Ground-state bootstrap of three planar rotors with cosine coupling

The angles φⱼ have period 2π, and nⱼ = −i ∂/∂φⱼ has no cut-off. H = n₁² + n₂² + n₃² + V, with
  V = cos φ₁ + cos φ₂ + cos φ₃ + 2 cos(φ₁ − φ₃) − cos(φ₂ − φ₃).
Bound the ground energy E₀ on both sides.

Bounds, including derived ones, are rounded outwards (lower ones down, upper ones up). Gaps and growth factors come from the printed numbers.

The ground state is invariant under (φ₁, φ₂, φ₃) → (−φ₁, −φ₂, −φ₃). For an angle θ, write i[H, θ] = 2κm with [θ, m] = i, and V′ = i[m, V]. The stationarity of m sin tθ is the recursion 2κt⟨m cos tθ m⟩ = ⟨V′ sin tθ⟩ − ½κt³⟨cos tθ⟩. For instance, at t = 1:
  θ = φ₁: κ = 1, m = n₁, V′ = −sin φ₁ − 2 sin(φ₁ − φ₃)
    ⟨m cos θ m⟩ = −0.25 − 0.25⟨cos φ₁⟩ − 0.5⟨cos φ₃⟩ + 0.25⟨cos 2φ₁⟩ + 0.5⟨cos(2φ₁ − φ₃)⟩
  θ = φ₁ − φ₃: κ = 2, m = 0.5n₁ − 0.5n₃, V′ = −0.5 sin φ₁ + 0.5 sin φ₃ − 2 sin(φ₁ − φ₃) + 0.5 sin(φ₂ − φ₃)
    ⟨m cos θ m⟩ = (−4 − ⟨cos φ₁⟩ − ⟨cos φ₃⟩ − 4⟨cos(φ₁ − φ₃)⟩ + ⟨cos(φ₁ − φ₂)⟩ + ⟨cos(2φ₁ − φ₃)⟩ + ⟨cos(φ₁ − 2φ₃)⟩ + 4⟨cos(2φ₁ − 2φ₃)⟩ − ⟨cos(φ₁ + φ₂ − 2φ₃)⟩)/16
  θ = φ₂: κ = 1, m = n₂, V′ = −sin φ₂ + sin(φ₂ − φ₃)
    ⟨m cos θ m⟩ = −0.25 − 0.25⟨cos φ₂⟩ + 0.25⟨cos φ₃⟩ + 0.25⟨cos 2φ₂⟩ − 0.25⟨cos(2φ₂ − φ₃)⟩

For a real periodic F, H is the local energy ε = (H exp F)/exp F plus a positive form in the operators ∂ⱼ − ∂ⱼF. Take
  F = −0.2 cos φ₁ − 0.5 cos φ₂ − 0.4 cos φ₃ − 0.5 cos(φ₁ − φ₃) + 0.3 cos(φ₂ − φ₃)
  ∂₁F = 0.2 sin φ₁ + 0.5 sin(φ₁ − φ₃)
  ∂₂F = 0.5 sin φ₂ − 0.3 sin(φ₂ − φ₃)
  ∂₃F = 0.4 sin φ₃ − 0.5 sin(φ₁ − φ₃) + 0.3 sin(φ₂ − φ₃)
  ε = −0.565 + 0.6 cos φ₁ + 0.62 cos φ₂ + 0.65 cos φ₃ + 0.02 cos 2φ₁ + cos(φ₁ − φ₃) + 0.15 cos(φ₁ − φ₂) + 0.125 cos 2φ₂ − 0.4 cos(φ₂ − φ₃) + 0.08 cos 2φ₃ + 0.1 cos(2φ₁ − φ₃) + 0.2 cos(φ₁ − 2φ₃) − 0.15 cos(2φ₂ − φ₃) − 0.12 cos(φ₂ − 2φ₃) + 0.25 cos(2φ₁ − 2φ₃) − 0.15 cos(φ₁ + φ₂ − 2φ₃) + 0.09 cos(2φ₂ − 2φ₃)
A sum of squares proves ε ≥ −2.23, so E₀ ≥ −2.23.

At level L, an operator O combines products of up to L of V's exponentials, and of up to L − 1 with one nⱼ. Every state has ⟨O†O⟩ ≥ 0, and the ground state is stationary and has ⟨O†[H, O]⟩ ≥ 0 too. The least and greatest ⟨H⟩ that they allow bound E₀, by exactly checked semidefinite duals. The gap is from the lower bound to the best trial energy, relative to the energy gained from V, −E₀ ≈ 1.67.

L | operators | lower, from ⟨O†O⟩ alone | lower | upper | gap | seconds
1 | 14 | −2.07 | −1.93 | none | 0.16 | 0.09
2 | 78 | −1.705 | −1.6761 | −0.87 | 0.0035 | 11

Trial states give E₀ ≤ −1.33 (a product state) and E₀ ≤ −1.6703 (all |nⱼ| ≤ 9). With constraints left out at level 2:

restriction | lower | distance from the best trial energy grows by
no exponential multiplies an nⱼ | −1.730 | ×10
no product of two exponentials | −1.720 | ×8.6
no new operator uses φ₃ | −1.691 | ×3.6

The constraints bound other means too. The last two columns are uncertified.

mean of | certified at level 2, with ⟨H⟩ ≤ the trial energy | an optimum of ⟨O†O⟩ ≥ 0 at level 1 | product state
cos(φ₁ − φ₃) | [−0.519, −0.442] | −0.52 | −0.35
cos(φ₂ − φ₃) | [0.520, 0.571] | 0.57 | 0.54
cos φ₁ | [0.11, 0.23] | 0.028 | 0.29
cos φ₂ | [−0.693, −0.650] | −0.67 | −0.71

The mean of cos φ₁ is provably positive, so that term is frustrated. O = −sin φ₁ + 0.4 sin φ₂ + 0.8 sin φ₃ + 0.2 sin(φ₁ − φ₃) has zero mean, ⟨O[H, O]⟩ ≤ 1.031 and ⟨O²⟩ ≥ 1.6, so E₁ − E₀ ≤ 0.645 (diagonalization gives 0.539). Second-order perturbation theory gives −2.75, which is provably too low. The harmonic approximation min V + ½Σω, with min V ≈ −4.039 and ω ≈ 0.60, 1.90, 3.10, gives −1.239, which is provably too high.